Gap of an XYZ ferromagnet at its factorizing field on the square lattice with diagonals

Spins ½ sit on the square lattice with diagonals (each site has 4 axial bonds and 4 diagonal bonds). H sums a term h over the bonds: P + 2Q, where P projects on 3|↑↑⟩ − 5|↓↓⟩ and Q on the singlet. Bound the least nonzero level Δ in the limit of large tori.

All bounds are rounded outwards (lower ones down, upper ones up). The percentage width comes from the printed bounds.

In Pauli matrices, h = 3/4 − (49/68)XX′ − (19/68)YY′ − (1/4)ZZ′ − (2/17)(Z + Z′). The two uniform products of |↑⟩ ± (√15/5)|↓⟩ have zero energy, and overlap by 1/4 per site.

Upper bounds. Call one ground state's spin 0 and the orthogonal spin 1. Then h gives 01 the energy 49/34 and 11 the energy 2/17, with amplitude −19/34 for 01 ↔ 10 and −√15/17 for 01 ↔ 11. Waves of a few flips become orthogonal to both ground states on large tori. One flip spread evenly over all sites costs 8 × 15/17 = 120/17. The normalized uniform waves of one flip, two on axial bonds and two on diagonal bonds have the matrix [[120/17,−2√30/17,−2√30/17], [−2√30/17,307/17,−38/17], [−2√30/17,−38/17,345/17]], whose lowest level gives Δ ≤ 6.98. Bloch waves of all configurations within 1, 2, 3 moves of one flip (5, 33, 239 per cell, 0.1 s) give 6.98, 6.966, 6.965, and 98.8% of the best one's weight is on single flips. Allowing up to 4 moves gains nothing in the first 4 digits.

Lower bounds come from H² ≥ γH. In H², products of disjoint bonds are ≥ 0, and adjacent ones obey {h,h′} ≥ −c(h + h′), with c set by the worse parity sector of three spins:
on ↓↑↑, ↑↓↑, ↑↑↓, ↓↓↓: h + h′ = [[43,−34,0,−15], [−34,68,−34,0], [0,−34,43,−15], [−15,0,−15,50]]/34, {h,h′} = [[612,−1462,1381,−885], [−1462,2312,−1462,1020], [1381,−1462,612,−885], [−885,1020,−885,1250]]/1156, c = 0.5260 ≤ 0.526
Also h ≤ h² ≤ 2h. So each bond is left with γ = 1 − 14 × 0.526 ≈ −6.4, which proves nothing.

Knabe's argument squares the star of bonds at each site, which counts each adjacent pair once and each h² twice. The star of 8 has gap ≥ 1.181. Then each bond is left with γ = 1.181 + 1.181 − 2, and Δ ≥ 0.362.
The triangles of bonds have gap 26/17. Square each instead, correct the count of h², and pay c for the adjacent pairs left over. Then the weakest bonds, the diagonal ones, are left with γ = 2 × 26/17 − 2 − 10 × 0.526 ≈ −4.2, which proves nothing.

A semidefinite program instead splits H² − γH, sharing out its nearby products and each P and Q among clusters so that every cluster's operator is ≥ 0:
clusters added | shapes so far | unknown weights | Δ ≥ | seconds
three connected sites | 5 | 14 | 0.580 | 0.04
a site with its neighbours and all their mutual bonds | 6 | 53 | 6.76 | 8
loops of 3 and 4 sites | 7 | 57 | 6.76 | 8
all connected sets of 4 | 28 | 240 | 6.76 | 9
all connected sets of 5 | 122 | 1767 | 6.868 | 23
two loops with a common bond, up to 7 sites | 123 | 1781 | 6.870 | 22
Without the products of disjoint bonds, the last row would give 3.26.

So 6.870 ≤ Δ ≤ 6.965, a width of 1.4% of the upper bound.